Ground-space overlaps and the gap of an AKLT chain with uniaxial anisotropy

On an infinite chain with the spin-1 states |+⟩, |0⟩, |−⟩, Ω has amplitudes ⋯A(s₁)A(s₂)⋯, where
A(+) = [[0,3/2], [0,0]]
A(0) = [[1,0], [0,−1]]
A(−) = [[0,0], [−1,0]]
In H = Σhᵢ, each h projects 2 adjacent sites on the kernel of their density matrix in Ω. Bound the bulk gap Δ.

All bounds are rounded outwards (lower ones down, upper ones up). Percentages come from the printed bounds.

The entries of A(s₁)A(s₂) give the 2-site states that occur in Ω:
(1,1): −(3/2)|+−⟩ + |00⟩
(1,2): −(3/2)|+0⟩ + (3/2)|0+⟩
(2,1): |0−⟩ − |−0⟩
(2,2): |00⟩ − (3/2)|−+⟩
They span 4 of 9 dimensions. Products of length 2 span all 2×2 matrices and 3 sites have exactly 4 zero-energy states. So on any longer stretch those differ only by their end indices, and Ω is the infinite chain's only one.

Lower bounds. Let εₘ be the least nonzero level of m consecutive terms with open ends. Terms more than 1 apart commute, so their products are ≥ 0, and ‖h‖ ≤ 1. Squaring the block and adding its translates, as Knabe did, then gives Δ ≥ (mεₘ − 1)/(m − 1). Gosset and Mozgunov's weights j(m + 1 − j) on the terms give (28/27)(ε₆ − 3/28) at m = 6. A semidefinite program also finds a γ for which H² − γH splits into positive m-term pieces and positive distant products, so Δ ≥ γ.
m | largest matrix | εₘ ≥ | Knabe | Gosset–Mozgunov | unknowns in the program | γ | seconds
2 | 7 | 1/2 | none | none | 5 | none | 0.02
3 | 19 | 0.4067 | 0.110 | 0.148 | 59 | 0.243 | 0.07
4 | 51 | 0.3640 | 0.152 | 0.195 | 525 | 0.2768 | 0.2
5 | 141 | 0.3414 | 0.176 | 0.217 | 4407 | 0.28032 | 16
6 | 393 | 0.3270 | 0.1924 | 0.228 | – | not run | 0.3

The transfer map E(X) = ΣA(s)XA(s)ᵀ is [[4,9], [4,4]]/4 on X₁₁,X₂₂ and −1 on X₁₂ (likewise transposed). From (x + 1)²(2x + 1)(2x − 5) = 0 its top eigenvalue is λ = 5/2, with left eigenvector L = diag(2, 3) and right R = diag(3, 2). The next in modulus is −1, so the correlation length is 1.09.

Inner products of n-site ground states are entries of Eⁿ, here block by block:
E²: [[13,18], [8,13]]/4; 1
E³: [[124,189], [84,124]]/16; −1
E⁴: [[313,468], [208,313]]/16; 1
E⁵: [[3124,4689], [2084,3124]]/64; −1
They fix δ = ‖G_XY G_YZ − G_XYZ‖, where G projects on the zero-energy states of adjacent stretches X, Y, Z. Following Fannes, Nachtergaele and Werner, cover the chain by blocks XY of m terms, s = |X| = |Z| sites apart. Each is at least εₘ(1 − G), and those projectors add up to an operator with gap at least 1 − 2δ. Averaging over the s placements gives Δ ≥ (s/m)εₘ(1 − 2δ):
2+1+2 sites: δ² = (101 + 13√33)/882, δ ≤ 0.447, Δ ≥ (2/2)·1/2·0.106 ≥ 0.0530
2+2+2 sites: δ ≤ 0.159, Δ ≥ (2/3)·0.4067·0.682 ≥ 0.184
3+2+3 sites: δ ≤ 0.162, Δ ≥ (3/4)·0.3640·0.676 ≥ 0.184
3+3+3 sites: δ² = 4/961, δ ≤ 0.0646, Δ ≥ (3/5)·0.3414·0.8708 ≥ 0.178
4+3+4 sites: δ ≤ 0.0641, Δ ≥ (4/6)·0.3270·0.8718 ≥ 0.190
Nachtergaele's martingale method instead sorts an excitation by the leftmost site Z at which it leaves the ground space. If YZ has n sites and m terms, X is infinite and δ√n < 1, then Δ ≥ εₘ(1 − δ√n)²/m:
∞+2+1 sites: δ ≤ 0.175, δ√3 ≤ 0.304, Δ ≥ 1/2·0.696²/2 ≥ 0.121
∞+3+1 sites: δ ≤ 0.0702, δ√4 ≤ 0.141, Δ ≥ 0.4067·0.859²/3 ≥ 0.100
∞+4+1 sites: δ ≤ 0.0281, δ√5 ≤ 0.063, Δ ≥ 0.3640·0.937²/4 ≥ 0.0798
∞+5+1 sites: δ ≤ 0.0113, δ√6 ≤ 0.028, Δ ≥ 0.3414·0.972²/5 ≥ 0.0645
∞+6+1 sites: δ ≤ 0.00449, δ√7 ≤ 0.012, Δ ≥ 0.3270·0.988²/6 ≥ 0.0531

One site has density matrix [[3,0,0], [0,4,0], [0,0,3]]/10. A single mode Σₓe^(ikx)(Oₓ − ⟨O⟩)Ω is orthogonal to Ω, so Δ is at most its energy f/S, where f and S are the Fourier sums over all x of ⟨O₀†HOₓ⟩ and of the connected Cₓ = ⟨O₀†Oₓ⟩. Leaving out each O that repeats a bound:
O | ⟨O⟩ | C₀, C₁, C₂ | f | k | S | Δ ≤
Sᶻ | 0 | 3/5, −9/25, 9/125 | 174/425 − (174/425) cos k | π | 3/2 | 232/425
|+⟩⟨+| | 3/10 | 21/100, −9/100, 9/500 | 87/425 − (3/25) cos k | π | 87/200 | 368/493
|+⟩⟨0| | 0 | 2/5, −3/25, 6/125 | 194/425 − (58/425) cos k | π | 4/5 | 63/85
|+⟩⟨−| | 0 | 3/10, 0, 0 | 12/25 − (3/25) cos k | 0 | 3/10 | 6/5
|0⟩⟨+| | 0 | 3/10, −3/25, 6/125 | 261/850 − (54/425) cos k | π | 7/10 | 369/595
|0⟩⟨0| | 2/5 | 6/25, 0, 0 | 174/425 − (6/85) cos k | 0 | 6/25 | 24/17
Optimizing a plane wave of one tensor that replaces the A's on 1, 2, 3, 4, 5 sites (8, 24, 72, 216, 648 parameters, 2 s) gives Δ ≤ 0.293, 0.2816, 0.28111, 0.28106, 0.28106 at k = π.

So 0.28032 ≤ Δ ≤ 0.28106, a width of 0.26% of the upper bound. Overlapping blocks reach 68% of the upper bound, and the martingale method 43%.